Lower bounds from spin-reflection positivity for a 2×6 ladder in the Hubbard model

The 12 sites have one orbital each, and the 16 bonds are 1–2–3–4–5–6, 7–8–9–10–11–12, 1–7, 2–8, 3–9, 4–10, 5–11 and 6–12. The Hamiltonian is H = −t Σ hᵢⱼ + U Σ nᵢ↑nᵢ↓, where hᵢⱼ = Σσ (c†ᵢσ cⱼσ + h.c.) hops along a bond. Here t = 1 and U = 4, so energies are in units of t.

E(M) is the lowest energy of this finite lattice model with 12 electrons and Sᶻ = M, that is, with total spin at least M. We certify these energies and the spin gap.

Bounds are rounded outwards (lower ones down, upper ones up), unless marked ≈. Differences and percentages come from the printed numbers, and errors marked < are rounded up.

Sites 1, 3, 5, 8, 10 and 12 form one sublattice, against six in the other, and we start from half the difference, M = 0. Exchange particles and holes for the down spins, with a sign on one sublattice. A state becomes a 924×924 matrix W, indexed by the occupations a of six up electrons and b of six down holes. H acts as L(W) = TW + WT + D∘W, where T is the spinless hopping, ∘ multiplies entries, and D(a, b) = 24 − 4a·b. The cross term is minus a Gram matrix.

Replacing a Hermitian W by |W| can't raise that term and changes no other, so some lowest state has W₀ ⪰ 0 (Lieb). If W ≻ 0 and L(W) ⪰ eW, then E(0) tr(W₀W) = tr(W₀L(W)) ≥ e tr(W₀W). This matrix form of Barta's bound needs only 924×924 factorizations for 853,776 amplitudes. The one-electron levels are ±2.802, ±2.247, ±1.445, ±0.802, ±0.555 and ±0.247. W = 1 has L(W) = 2T, so the lowest six give e ≈ 2×(−8.098) = −16.196. The best determinant found gives −6.82632 and a converged Lanczos vector −7.84635. Errors below are measured from the latter, as shares of the correlation energy between the two, 1.02003.

The matrix exp(−βT) is a projected spin-density-wave state, and multiplying its entries by exp(−gD), a Gutzwiller factor, keeps it positive. With tr W² = 1 and δ = 10⁻⁷ added to the diagonal, the largest e and the Rayleigh quotient bracket E(0) (a dash is below −100):

β | g = 0 | g = 0.05 | g = 0.1 | g = 0.2 | g = 0.3
0.3 | [−10.0, −6.4] | [−10.8, −5.8] | [−11.5, −5.2] | [−12.7, −3.9] | [−13.7, −2.7]
0.5 | [−30, −7.11] | [−9.8, −7.11] | [−9.7, −6.7] | [−11.2, −5.5] | [−12.4, −4.1]
0.7 | [−94, −6.85] | [−21, −7.35] | [−8.84, −7.39] | [−10.2, −6.4] | [−11.6, −5.0]
1.5 | [–, −5.4] | [−52, −6.6] | [−19, −7.38] | [−11.0, −7.47] | [−11.3, −6.3]
3 | [–, −4.5] | [−67, −5.9] | [−32, −6.8] | [−21, −7.32] | [−19, −6.5]
10 | [–, −4.2] | [–, −5.5] | [–, −6.4] | [–, −7.05] | [–, −6.4]

The best lower bound here, at β = 0.7 and g = 0.1, errs by 97%, and the best upper bound, at β = 1.5 and g = 0.2, by 37%. Lanczos vectors grown from W = 1 needn't be positive, so δ is tuned for their lower bounds.

steps | least eigenvalue of W | δ | E(0) ≥ | error | E(0) ≤ | error
4 | −0.02 | 0.03 | −10.53 | 263% | −6.827 | 100%
8 | −0.005 | 0.03 | −9.57 | 169% | −7.652 | 19%
12 | −0.003 | 0.03 | −11.34 | 343% | −7.811 | 3.5%
16 | −10⁻⁴ | 0.003 | −8.85 | 98% | −7.8426 | 0.37%
24 | 6×10⁻⁶ | 10⁻⁴ | −8.07 | 22% | −7.84632 | 0.0029%
32 | 3×10⁻⁶ | 3×10⁻⁵ | −7.881 | 3.4% | −7.84635 | <0.0010%

After 93 Lanczos steps, W's eigenvalues begin 0.576, 0.424, 0.223, 0.186 and 0.180. With δ = 10⁻⁹ it proves −7.84636 ≤ E(0) ≤ −7.84635, in 12 s. Other sectors go the same way.

M | size of W | free electrons | E(M) ≥ | E(M) ≤ | E(M) − E(M − 1)
0 | 924 | −16.196 | −7.8464 | −7.8463 | –
1 | 792 | −15.702 | −7.5913 | −7.5912 | [0.2550, 0.2552]
2 | 495 | −14.592 | −7.0529 | −7.0528 | [0.5383, 0.5385]
3 | 220 | −12.988 | −6.2223 | −6.2222 | [0.8305, 0.8307]
4 | 66 | −10.098 | −4.8571 | −4.8570 | [1.3651, 1.3653]
5 | 12 | −5.604 | −2.6812 | −2.6811 | [2.1758, 2.1760]
6 | 1 | 0.000 | 0.0000 | 0.0000 | [2.6811, 2.6812]

So the ground state is a singlet, and the lowest state of higher spin is 0.2550 to 0.2552 above it, against 0.494 for free electrons.